Choosing moments to bound the energy of a seven-site cluster with seven bonds in the attractive Hubbard model

The seven sites have one orbital each, and the seven bonds are 1–2, 4–5, 1–3, 1–4, 1–5, 1–6 and 1–7. The Hamiltonian is H = −t Σ hᵢⱼ + U Σ nᵢ↑nᵢ↓, where hᵢⱼ = Σσ (c†ᵢσ cⱼσ + h.c.) hops along a bond. Here t = −1 and U = −6, so energies are in units of |t|.

E₀ is the lowest energy of this finite lattice model with seven electrons. Which of nine families of constraints raise a lower bound on it most?

Bounds are rounded outwards (lower ones down, upper ones up), and in the table of candidates, shares between 1.5% and 2% are rounded down. Unless stated otherwise, gaps and percentages come from the printed numbers.

The one-electron levels are −2.323, −1, 0 (three times), 0.642 and 2.681, so seven free electrons leave an open shell, with three in the three orbitals at 0, at a total of −6.65. With the interaction, the best determinant found gives E₀ ≤ −21.2593, and a Lanczos vector of spin 1/2 over 1225 determinants gives E₀ ≤ −21.8077. Their difference, 0.5484, serves as the correlation energy.

A ground state chosen with total Sᶻ = ½ makes the matrix ⟨A†B⟩ positive semidefinite for A, B in any list of operators, and has ⟨A†(Σnᵢ − 7)⟩ = ⟨A†(Sᶻ − ½)⟩ = 0, so the least ⟨H⟩ under these conditions is a lower bound. The first list has 1, cᵢσ, nᵢ, nᵢ↑nᵢ↓, cᵢ↑cᵢ↓, the spins Sᵢ and their adjoints. Averaging over the 48 permutations of the sites that preserve H leaves 68 unknown moments, and the bound is −24.6469, which up to rounding is the free value plus U for three pairs. No state has the optimal moments found. They make site 1 empty, single and double with probabilities p₀ = 0.480, p₁ = 0.000 and p₂ = 0.520, for which Cauchy–Schwarz limits √(⟨h₁₂⟩² + ⟨h₁₃⟩² + ⟨h₁₄⟩² + ⟨h₁₅⟩² + ⟨h₁₆⟩² + ⟨h₁₇⟩²) to √(8p₁)(√p₀ + √p₂) = 0.00, yet they have √(0.896² + 0.896² + 0.626² + 0.626² + 0.896² + 0.896²) = 2.00.

At site 1 the equations of motion are
  [c₁↑, H] = c₂↑ + c₃↑ + c₄↑ + c₅↑ + c₆↑ + c₇↑ − 6n₁↓c₁↑,
  [n₁↓c₁↑, H] = −6n₁↓c₁↑ + (n₁↓c₂↑ − S⁻₁c₂↓ + c†₂↓c₁↑c₁↓) + (n₁↓c₃↑ − S⁻₁c₃↓ + c†₃↓c₁↑c₁↓) + (n₁↓c₄↑ − S⁻₁c₄↓ + c†₄↓c₁↑c₁↓) + (n₁↓c₅↑ − S⁻₁c₅↓ + c†₅↓c₁↑c₁↓) + (n₁↓c₆↑ − S⁻₁c₆↓ + c†₆↓c₁↑c₁↓) + (n₁↓c₇↑ − S⁻₁c₇↓ + c†₇↓c₁↑c₁↓).
They suggest some of these nine candidates, each taken together with adjoints, spin-rotated images and i ↔ j:
- Hubbard operators: nᵢ↓cᵢ↑ on the 7 sites
- bond hops: c†ᵢσ cⱼσ′ on the 7 bonds
- spin-dressed electrons: Sᶻᵢcⱼ↑ + S⁻ᵢcⱼ↓ on the 7 bonds
- pair-dressed holes: c†ⱼ↓cᵢ↑cᵢ↓ on the 7 bonds
- exchange operators: Sᵢ·Sⱼ on the 7 bonds
- assisted hops: Σσ (nᵢ,−σ − ½)c†ᵢσ cⱼσ on the 7 bonds
- distant charge dressings: nᵢcₖ↑ on the 14 pairs i, k two bonds apart
- distant hops: c†ᵢσ cₖσ′ on the 14 pairs i, k two bonds apart
- three-site density matrices: ρ ⪰ 0 on the 15 connected triples

Each round tries every candidate left. The table gives the share of the remaining gap that it closes, and the best is kept. A row ends when its family is kept. We stop after six rounds. Figures for sets whose bounds aren't printed use unrounded values.

candidate | round 1 | round 2 | round 3 | round 4 | round 5 | round 6
Hubbard operators | 70% | 60%
bond hops | 64% | 5% | 13% | 7% | 11%
spin-dressed electrons | 61% | 32% | 14% | 21%
pair-dressed holes | 0% | 44% | 47%
exchange operators | 0% | 0.2% | 0.3% | 0.5% | 1% | 3%
assisted hops | 56% | 1% | 6% | 1.9% | 4% | 8%
distant charge dressings | 0% | 0.1% | 5% | 3% | 7% | 1%
distant hops | 1.9% | 8% | 0% | 0% | 0% | 1.7%
three-site density matrices | 84%

round | added | moments | largest block | seconds for the kept set | E₀ ≥ | gap/correlation energy
1 | three-site density matrices | 451 | 9 | 0.5 | −22.2681 | 84%
2 | Hubbard operators | 451 | 9 | 0.4 | −21.9941 | 34%
3 | pair-dressed holes | 459 | 11 | 0.4 | −21.9074 | 18%
4 | spin-dressed electrons | 475 | 16 | 0.4 | −21.8863 | 14%
5 | bond hops | 488 | 18 | 0.6 | −21.8776 | 13%
6 | assisted hops | 503 | 28 | 0.6 | −21.8718 | 12%

The pair-dressed holes work together with the three-site density matrices: they raise the bound by under 0.001 in round 1, but by 0.203 in round 2. Once the three-site density matrices are in, the gain from Hubbard operators falls from 1.986 to 0.2740. Leaving one family out of the final set multiplies its gap by 2.5 (three-site density matrices), 2.2 (Hubbard operators), 1.73 (pair-dressed holes), 1.29 (spin-dressed electrons), 1.17 (bond hops) and 1.09 (assisted hops).

Here are some uncertified moments of the optima found, beside the symmetry-averaged trial state's.

moment | round 1 | round 2 | round 6 | trial state
⟨n₁⟩ | 1.047 | 0.997 | 0.975 | 0.945
⟨n₂⟩ | 0.874 | 0.871 | 0.876 | 0.969
⟨n₄⟩ | 1.228 | 1.260 | 1.260 | 1.090
⟨n₁↑n₁↓⟩ | 0.339 | 0.307 | 0.290 | 0.265
⟨n₂↑n₂↓⟩ | 0.358 | 0.377 | 0.377 | 0.409
⟨n₄↑n₄↓⟩ | 0.508 | 0.505 | 0.516 | 0.460
⟨h₁₂⟩ | −0.785 | −0.692 | −0.655 | −0.674
⟨h₁₄⟩ | −0.734 | −0.665 | −0.648 | −0.537
⟨h₄₅⟩ | −0.922 | −0.944 | −0.965 | −1.101
⟨S₁·S₂⟩ | −0.025 | −0.020 | −0.018 | −0.017
⟨S₁·S₄⟩ | −0.022 | −0.017 | −0.015 | −0.013
⟨S₄·S₅⟩ | −0.040 | −0.035 | −0.040 | −0.057

The mean occupations per one-electron orbital, each rounded on its own, are:

level | round 1 | round 2 | round 6 | trial state
−2.323 | 1.902 | 1.800 | 1.757 | 1.728
−1.000 | 1.689 | 1.732 | 1.742 | 1.640
0.000 | 0.868 | 0.860 | 0.863 | 0.986
0.642 | 0.778 | 0.739 | 0.735 | 0.501
2.681 | 0.029 | 0.148 | 0.176 | 0.173

With the multipliers checked in interval arithmetic, the families kept give −21.8718 ≤ E₀ ≤ −21.8077. For other values of U, here is the bracket with the first list and Hubbard operators, and the share of it that one more family closes.

U | −8 | −2 | 1 | 2 | 4 | 8 | 16
E₀ ≤ | −27.526 | −11.113 | −5.541 | −4.616 | −3.265 | −1.896 | −0.987
E₀ ≥ | −28.466 | −11.464 | −5.719 | −4.979 | −3.933 | −2.698 | −1.591
bond hops | 42% | 57% | 28% | 31% | 39% | 50% | 56%
spin-dressed electrons | 31% | 28% | 76% | 78% | 81% | 85% | 90%
pair-dressed holes | 55% | 63% | 10% | 11% | 11% | 8% | 6%
exchange operators | 0% | 0% | 0% | 0% | 0% | 0% | 0%
assisted hops | 32% | 10% | 1% | 3% | 14% | 28% | 41%
distant charge dressings | 17% | 30% | 21% | 11% | 5% | 1% | 1%
distant hops | 2% | 14% | 3% | 0% | 0% | 0% | 0%
three-site density matrices | 81% | 73% | 91% | 87% | 88% | 97% | 99.6%